Certified bond orders and charges of maleic anhydride in the Hubbard model

The molecule is C₄H₂O₃, with the SMILES O=C1C=CC(=O)O1. Its seven heavy atoms, numbered in that order, have one π orbital each, and the seven bonds are 1–2–3–4–5–6, 2–7 and 5–7. The Hamiltonian is H = −t Σ hᵢⱼ + Σ εᵢnᵢ + U Σ nᵢ↑nᵢ↓, where hᵢⱼ = Σσ (c†ᵢσ cⱼσ + h.c.) hops along a bond. Here t = 1 and U = 2, so energies are in units of t. The site energy εᵢ is −1 on oxygens 1 and 6, −3 on oxygen 7, and 0 elsewhere.

Consider the lowest state of this finite lattice model with eight π electrons and total spin S = Sᶻ = 0, or the equal mixture if there are several. We bound its expectation values of 11 local operators X, such as h₃₄, n₇, n₂↑n₂↓ and S₃·S₄. A bond's order is ⟨hᵢⱼ⟩/2.

Bounds are rounded outwards (lower ones down, upper ones up). Ratios and percentages come from the printed numbers.

The Hückel levels are −3.681, −1.732, −1.642, −1, 0, 1.323 and 1.732, so eight free electrons close a shell below a gap of 1.000. Atom by atom, the frontier orbitals are (0.50, 0, −0.50, −0.50, 0, 0.50, 0) at −1 and (0.41, −0.41, −0.41, 0.41, 0.41, −0.41, 0) at 0. A Lanczos vector of spin 0 over 1225 determinants shows that the lowest singlet has ⟨H⟩ ≤ −11.4783, against −11.0475 for the best determinant found, a correlation energy of 0.4308. So that singlet's ⟨X⟩ lies between the least and greatest values over all moments that obey its ceiling on ⟨H⟩, make ⟨A†B⟩ a positive semidefinite matrix, and have ⟨A†Z⟩ = 0 for Z = Σnᵢ − 8 and the total Sᶻ and S⁺. They are also invariant under spin rotations and the symmetry (1↔6, 2↔5, 3↔4). A and B run over 1, cᵢσ, nᵢ, nᵢ↑nᵢ↓, cᵢ↑cᵢ↓ and the spins Sᵢ and the families below, together with adjoints, spin-rotated images and i ↔ j.

level | added | moments | ⟨H⟩ ≥ | room under the ceiling | room/correlation energy | seconds for all X
1 | nᵢ↓cᵢ↑ on the 7 atoms | 122 | −11.6684 | 0.1901 | 44% | 1.7
2 | Sᶻᵢcⱼ↑ + S⁻ᵢcⱼ↓ on the 7 bonds; Sᶻᵢcₖ↑ + S⁻ᵢcₖ↓ on the 9 pairs i, k two bonds apart | 452 | −11.5124 | 0.0341 | 7.9% | 15
3 | c†ᵢσ cⱼσ′ and cᵢσ cⱼσ′ on the 7 bonds; c†ⱼ↓cᵢ↑cᵢ↓ on the 7 bonds; nᵢcⱼ↑ on the 7 bonds | 999 | −11.4912 | 0.0129 | 3.0% | 77
4 | stationarity conditions, ⟨[H, A†B]⟩ = 0, true of any eigenstate, for A and B of the form cᵢ↑ or nᵢ↓cᵢ↑ | 999 | −11.4897 | 0.0114 | 2.6% | 75

Each end of each interval on ⟨X⟩ has its own verified certificate.

X | free electrons | level 1 | level 2 | level 3 | level 4 | symmetry-averaged trial state
h₁₂ | 1.493 | [1.06, 1.71] | [1.33, 1.61] | [1.400, 1.567] | [1.459, 1.523] | 1.500
h₂₃ | 0.827 | [0.53, 1.31] | [0.68, 1.03] | [0.742, 0.954] | [0.807, 0.881] | 0.837
h₂₇ | 0.626 | [0.35, 0.99] | [0.55, 0.83] | [0.6067, 0.7722] | [0.6744, 0.7033] | 0.6885
h₃₄ | 1.660 | [0.83, 1.79] | [1.31, 1.67] | [1.3998, 1.6164] | [1.4682, 1.5593] | 1.5252
h₃₄ − h₂₇ | 1.034 | [0.10, 1.21] | [0.59, 1.02] | [0.6914, 0.9498] | [0.7814, 0.8696] | 0.8367
n₂ | 0.657 | [0.68, 1.08] | [0.780, 0.945] | [0.8087, 0.9096] | [0.8501, 0.8674] | 0.8567
n₇ | 1.855 | [1.58, 1.95] | [1.715, 1.874] | [1.7518, 1.8484] | [1.7950, 1.8103] | 1.8039
n₂↑n₂↓ | 0.108 | [0.040, 0.236] | [0.089, 0.167] | [0.1028, 0.1508] | [0.1211, 0.1314] | 0.1263
n₇↑n₇↓ | 0.860 | [0.59, 0.95] | [0.725, 0.877] | [0.7603, 0.8522] | [0.8008, 0.8165] | 0.8100
S₂·S₇ | −0.037 | [−0.38, 0.38] | [−0.085, −0.020] | [−0.0674, −0.0332] | [−0.0565, −0.0414] | −0.0494
S₃·S₄ | −0.258 | [−0.65, 0.65] | [−0.449, −0.273] | [−0.420, −0.319] | [−0.387, −0.349] | −0.370

Level 1 proves that bond 3–4 has a higher order than 2–7. Level 2 proves that the interaction lowers ⟨S₃·S₄⟩ and that atom 2 has a positive π charge. Level 4 proves that the interaction raises ⟨n₂↑n₂↓⟩. Subtracting level 4's intervals of h₃₄ and h₂₇ would give [0.7649, 0.8849], 1.36 times as wide as bounding the difference itself. Stationarity narrows the intervals by 56% for S₂·S₇ up to 84% for n₇.

A worse trial state raises the ceiling. At level 3 the interval for h₂₇ then grows like this:

ceiling raised by | room | interval | width/√room
0 | 0.0129 | [0.6067, 0.7722] | 1.5
0.01 | 0.0229 | [0.5780, 0.7987] | 1.5
0.04 | 0.0529 | [0.5173, 0.8528] | 1.5
0.2 | 0.2129 | [0.3328, 1.0019] | 1.5

From the first row to the third, the width goes as the room to the power 0.50, near the ½ expected if the least energy at fixed ⟨X⟩ is quadratic in ⟨X⟩.